Choosing moments to bound the energy of a C₂₂H₁₆ hydrocarbon with four hexagons in the Hubbard model

The molecule is C₂₂H₁₆, with the SMILES C=Cc1c(-c2ccccc2)c2ccccc2c2ccccc12. Its 22 carbons, numbered in that order, have one π orbital each, and the 25 bonds are 1–2–…–10, 11–12–…–22, 3–22, 4–11, 5–10, 11–16 and 17–22. The Hamiltonian is H = −Σ tᵢⱼhᵢⱼ + U Σ nᵢ↑nᵢ↓, where hᵢⱼ = Σσ (c†ᵢσ cⱼσ + h.c.) hops along a bond. The hopping tᵢⱼ is 1.1 on 1–2, 0.9 on 2–3 and 4–5, and 1 on the other bonds, with U = 2.

E₀ is the lowest energy of this finite lattice model with 22 π electrons. Which of eight families of constraints raise a lower bound on it most cheaply?

Bounds are rounded outwards (lower ones down, upper ones up). Unless stated otherwise, gaps and percentages come from the printed numbers.

The Hückel levels are ±2.5174, ±2.0973, ±1.9576, ±1.7241, ±1.3195, ±1.3019, ±1.0362, ±1 (twice), ±0.7535 and ±0.4603, so 22 free electrons close a shell below a gap of 0.9206, at a total of −30.34. With the interaction, the best determinant found gives E₀ ≤ −19.335, and a matrix-product state of bond dimension 200 gives E₀ ≤ −20.783. Their difference, 1.448, serves as the correlation energy.

A ground state makes the matrix ⟨A†B⟩ positive semidefinite for A, B in any list of operators, and has ⟨A†(Σnᵢ − 22)⟩ = 0, so the least ⟨H⟩ under these conditions is a lower bound. The first list has 1, cᵢσ, nᵢ, nᵢ↑nᵢ↓, cᵢ↑cᵢ↓, the spins Sᵢ and their adjoints. Averaging over spin rotations, particle–hole conjugation and the symmetry (6↔10, 7↔9) leaves 893 unknown moments, and the bound is −30.336, which up to rounding is no better than dropping the interaction. No state has the optimal moments found. They make atom 2 empty, single and double with probabilities p₀ = 0.000, p₁ = 1.000 and p₂ = 0.000, for which Cauchy–Schwarz limits √(⟨h₁₂⟩² + ⟨h₂₃⟩²) to √(8p₁)(√p₀ + √p₂) = 0.00, yet they have √(1.835² + 0.769²) = 1.99.

At atom 3 the equations of motion are
  [c₃↑, H] = −0.9c₂↑ − c₄↑ − c₂₂↑ + 2n₃↓c₃↑,
  [n₃↓c₃↑, H] = 2n₃↓c₃↑ − 0.9(n₃↓c₂↑ − S⁻₃c₂↓ + c†₂↓c₃↑c₃↓) − (n₃↓c₄↑ − S⁻₃c₄↓ + c†₄↓c₃↑c₃↓) − (n₃↓c₂₂↑ − S⁻₃c₂₂↓ + c†₂₂↓c₃↑c₃↓).
They suggest some of these eight candidates, each taken together with adjoints, spin-rotated images and i ↔ j:
- Hubbard operators: nᵢ↓cᵢ↑ on the 22 atoms
- bond hops: c†ᵢσ cⱼσ′ on the 25 bonds
- spin-dressed electrons: Sᶻᵢcⱼ↑ + S⁻ᵢcⱼ↓ on the 25 bonds
- charge-dressed electrons: nᵢcⱼ↑ on the 25 bonds
- assisted hops: Σσ (nᵢ,−σ − ½)c†ᵢσ cⱼσ on the 25 bonds
- spin-dressed Hubbard operators: Sᶻᵢ(nⱼ↓ − ½)cⱼ↑ + S⁻ᵢ(nⱼ↑ − ½)cⱼ↓ on the 25 bonds
- two-site density matrices: ρ ⪰ 0 on the 25 bonds
- three-site density matrices: ρ ⪰ 0 on the 35 connected triples

Each round tries every candidate left. The table gives the share of the remaining gap that it closes, and in brackets the moments that it adds. Of those that close at least 2% and a third of the round's largest share, the best per added moment is kept. A row ends when its family is kept, and too large means over 3500 moments. Nothing tried in round 4 reaches 2%, so we stop there. Figures for sets whose bounds aren't printed use unrounded values.

candidate | round 1 | round 2 | round 3 | round 4
Hubbard operators | 91% (283)
bond hops | 79% (1318) | 0.1% (1318) | too large | too large
spin-dressed electrons | 0% (865) | 54% (1245)
charge-dressed electrons | 56% (865) | 23% (1245) | too large | too large
assisted hops | too large | too large | too large | too large
spin-dressed Hubbard operators | 0% (927) | 23% (1245) | too large | too large
two-site density matrices | 30% (22) | 0% (0) | 0% (0) | 0% (0)
three-site density matrices | 67% (1148) | 13% (1064) | 7% (908)

round | added | moments | largest block | seconds for the kept set | E₀ ≥ | gap/correlation energy
1 | Hubbard operators | 1176 | 40 | 1 | −21.629 | 58%
2 | spin-dressed electrons | 2421 | 84 | 4.9 | −21.174 | 27%
3 | three-site density matrices | 3329 | 84 | 19 | −21.147 | 25%

The spin-dressed electrons work together with the Hubbard operators: they raise the bound by under 0.001 in round 1, but by 0.455 in round 2. Once the Hubbard operators are in, the gain from bond hops falls from 7.576 to under 0.001. Leaving one family out of the final set multiplies its gap by 3.5 (Hubbard operators), 2.0 (spin-dressed electrons) and 1.07 (three-site density matrices).

Here are some uncertified moments of the optima found, beside the symmetry-averaged trial state's. Spin correlations are left out where the energy needn't fix them yet.

moment | round 1 | round 2 | round 3 | trial state
⟨n₁↑n₁↓⟩ | 0.128 | 0.141 | 0.146 | 0.152
⟨n₂↑n₂↓⟩ | 0.157 | 0.165 | 0.166 | 0.167
⟨n₃↑n₃↓⟩ | 0.149 | 0.171 | 0.174 | 0.190
⟨n₄↑n₄↓⟩ | 0.148 | 0.171 | 0.174 | 0.189
⟨n₅↑n₅↓⟩ | 0.164 | 0.180 | 0.182 | 0.192
⟨n₆↑n₆↓⟩ | 0.149 | 0.166 | 0.167 | 0.181
⟨n₇↑n₇↓⟩ | 0.156 | 0.170 | 0.171 | 0.181
⟨h₁₂⟩ | 1.637 | 1.671 | 1.677 | 1.707
⟨h₂₃⟩ | 0.816 | 0.759 | 0.746 | 0.700
⟨h₃₄⟩ | 1.134 | 1.210 | 1.226 | 1.308
⟨h₃,₂₂⟩ | 0.941 | 0.941 | 0.945 | 0.894
⟨h₄₅⟩ | 0.769 | 0.736 | 0.733 | 0.676
⟨h₄,₁₁⟩ | 0.951 | 0.942 | 0.944 | 0.919
⟨h₅₆⟩ | 1.137 | 1.161 | 1.164 | 1.189
⟨S₁·S₂⟩ | – | −0.454 | −0.448 | −0.458
⟨S₂·S₃⟩ | – | −0.130 | −0.095 | −0.073
⟨S₃·S₄⟩ | – | −0.263 | −0.244 | −0.253
⟨S₃·S₂₂⟩ | – | −0.158 | −0.140 | −0.109
⟨S₄·S₅⟩ | – | −0.116 | −0.090 | −0.062
⟨S₄·S₁₁⟩ | – | −0.159 | −0.141 | −0.117

With the multipliers checked in interval arithmetic, the families kept give −21.147 ≤ E₀ ≤ −20.783.